A band-filling lower bound for the infinite-U Hubbard model on the hexagonal close-packed lattice at n = 3/8

Spin-½ electrons move on an infinite three-dimensional lattice with sites A and B in each cell, and the operators c are projected so that no site is doubly occupied. Each cell's bonds, with the far end's cell offset in brackets, are of two types:
  α: A–B, B–A(1,0,0), B–A(0,1,0), B–A(0,0,1), B–A(1,0,1), B–A(0,1,1)
  β: A–A(1,0,0), B–B(1,0,0), A–A(0,1,0), B–B(0,1,0), A–A(1,−1,0), B–B(1,−1,0)
Each site has twelve bonds.

  H = −Σ_bonds t T_ij,

with T_ij = Σ_σ (c†_iσ c_jσ + h.c.) and n_i = n_i↑ + n_i↓. Here t = 1. There are n = 3/8 electrons per site, or 3/4 per cell, and e is the ground-state energy per site. How well does Pauli's principle for the projected operators bound e?

Bounds are rounded outwards (lower ones down, upper ones up), and a tiny safety margin can shift even round values. Gaps and percentages come from the printed numbers.

All sites are equivalent, so a ground state averaged over lattice symmetries and spin rotations has ⟨n_iσ⟩ = 3/16. The projected operators obey {c_iσ, c†_jσ} = δ_ij (1 − n_i,−σ), so a level ε of the hopping matrix holds at most 13/16 of an electron of each spin. For any μ,
  e ≥ 0.375μ + 2 avg f(ε), with f = min(0, τ) and τ = (13/16)(ε − μ),
where avg is the mean over the levels.

At wave vector k the levels solve ε² + (4 cos k₁ + 4 cos k₂ + 4 cos(k₁ − k₂))ε − 6 cos k₃ + 2 cos 2k₁ + 4 cos(k₁ + k₂) − 2 cos(k₁ + k₃) − 2 cos(k₁ − k₃) + 2 cos 2k₂ − 2 cos(k₂ + k₃) − 2 cos(k₂ − k₃) + 4 cos(2k₁ − k₂) − 2 cos(k₁ − k₂ + k₃) − 2 cos(k₁ − k₂ − k₃) + 4 cos(k₁ − 2k₂) + 2 cos(2k₁ − 2k₂) = 0. Let w sum the products of t over the walks of j steps from A to each site. By j:
    1: 1 on B(−1,0,−1), A(−1,0,0), B(−1,0,0), A(−1,1,0), B(0,−1,−1), A(0,−1,0), B(0,−1,0), B(0,0,−1), B, A(0,1,0), A(1,−1,0), A(1,0,0). Σw² = 12.
    2: 12 on A; 4 on 18 sites; 3 on A(0,0,−1), A(0,0,1); 2 on 18 sites; 1 on 18 sites. Σw² = 540.
    3: 48 on A; 45 on 12 sites; 24 on 6 sites; 18 on 20 sites; 15 on 12 sites; 12 on 6 sites; 9 on 12 sites; 6 on 18 sites; 5 on 6 sites; 3 on 36 sites; 2 on 6 sites; 1 on 18 sites. Σw² = 42240.
    4: 540 on A; 360 on 12 sites; 288 on 6 sites; 240 on A(0,0,−1), A(0,0,1); 204 on 18 sites; 158 on 12 sites; 148 on 6 sites; 96 on 12 sites; 80 on 12 sites; 72 on 6 sites; 64 on 6 sites; 58 on 12 sites; 52 on 24 sites; 48 on 6 sites; 32 on 12 sites; 24 on 12 sites; 18 on 24 sites; 16 on 12 sites; 15 on A(0,0,−2), A(0,0,2); 12 on 24 sites; 8 on 18 sites; 6 on 18 sites; 4 on 36 sites; 2 on 12 sites; 1 on 18 sites. Σw² = 4038300.
The moment M_j = avg ε^j is (−1)^j w at the start, and M_2j = Σw². These and longer walks give M_1 = 0, M_2 = 12, M_3 = −48, M_4 = 540, M_5 = −4320, M_6 = 42240, M_7 = −403200 and M_8 = 4038300.

A site's |t| add up to 12, so x = ε/12 lies in [−1, 1], and any polynomial p(x) ≤ f there gives a bound. It suffices that p ≤ 0 and p ≤ τ, which exact root isolation confirms. The mean of x^j is M_j/12^j.
  μ = −2.3: τ = 0.8125ε + 1.86875, p = −7.036x² + 2.178x − 0.169, and −0.8625 + 2(−0.169 − 7.036 × 1/12) gives e ≥ −2.3732.
  μ = −1.9: τ = 0.8125ε + 1.54375, p = 4.373x⁴ + 1.833x³ − 8.314x² + 2.27x − 0.163, and −0.7125 + 2(−0.163 − 8.314 × 1/12 + 1.833 × (−1/36) + 4.373 × 5/192) gives e ≥ −2.2983.
  μ = −2.3: τ = 0.8125ε + 1.86875, p = −49.271x⁶ − 66.894x⁵ + 2.203x⁴ + 22.865x³ − 6.004x² + 0.358x − 0.007, and −0.8625 + 2(−0.007 − 6.004 × 1/12 + 22.865 × (−1/36) + 2.203 × 5/192 − 66.894 × (−5/288) − 49.271 × 55/3888) gives e ≥ −2.1040.
For the last, with each entry rounded from its exact value:
ε | τ | f | p
−12 | −7.881 | −7.881 | −9.408
−9 | −5.444 | −5.444 | −5.497
−6 | −3.006 | −3.006 | −3.087
−3 | −0.569 | −0.569 | −0.767
0 | 1.869 | 0 | −0.007
3 | 4.306 | 0 | −0.004
6 | 6.744 | 0 | −1.193
9 | 9.181 | 0 | −17.416
12 | 11.619 | 0 | −96.750

Upper bounds come from trial states. Uncorrelated sites, filled at random, have energy 0. A Fermi sea with one fixed spin direction on each site (a net spin of 0.19 per site) gives e ≤ −1.3600. Separate rods holding 13/24 of the bonds, in matrix-product states of bond dimension 50, give e ≤ −1.2388. A gap is the distance from a lower bound to −1.3600, relative to the energy 1.3600 gained over the uncorrelated sites.

Higher degrees use longer walks:
highest degree allowed | μ | lower bound | gap | seconds
2 | −2.3 | −2.3732 | 75% | 0.1
4 | −1.9 | −2.2983 | 69% | <0.1
6 | −2.3 | −2.1040 | 55% | 0.1
8 | −2.09 | −2.0820 | 53% | 0.1
12 | −2.12 | −2.0422 | 50% | 0.2
16 | −2.01 | −2.0281 | 49% | 0.3
24 | −2 | −2.0126 | 48% | 0.9

Without the projection, the degree-24 bound on the free band is −2.2632, a gap of 66%. The table's last row closes 28% of that.

Anderson's bound instead spreads one cell of H − μN over equivalent terms of an operator h on the sites B000 A010 B010 A100 B100 A110, numbered from 1, and takes its lowest level over all particle numbers. Sites are named by position, so B100 is site B of cell (1,0,0). The best weights, at μ = 3.18, round to
  h = −6(T_12 + T_14 + T_23 + T_36 + T_45 + T_56)/6 − 6(T_13 + T_15 + T_24 + T_26 + T_35 + T_46)/6 − 6.36(n_1 + n_2 + n_3 + n_4 + n_5 + n_6)/6.
With 0, 1, 2, … electrons the lowest levels are about 0.00, −5.06, −8.592, −8.593, −8.54, −8.30, −6.36. The proved minimum gives e ≥ [−8.5934 + 3.18 × 0.75]/2 = −3.1042. A separate certificate, not shown, has less rounded coefficients, and its own minimum over all particle numbers gives −3.1038.
Below, n varies, and new upper bounds are from mean-field states.
n | no projection | degree 24 | cluster | upper bound
1/8 | −1.1015 | −1.0858 | −1.5001 | −0.8935
1/4 | −1.8040 | −1.7109 | −2.6181 | −1.2603
3/8 | −2.2632 | −2.0126 | −3.1038 | −1.3600
1/2 | −2.5480 | −2.0493 | −2.7067 | −1.3067
3/4 | −2.7601 | −1.4960 | −1.8256 | −0.8500
7/8 | −2.7370 | −0.8863 | −1.1251 | −0.4667
The cluster never beats the degree-24 bound here.

Result: −2.0126 ≤ e ≤ −1.3600, a gap of 48%. The lower bound comes from band filling at degree 24, by a separate certificate that is not shown.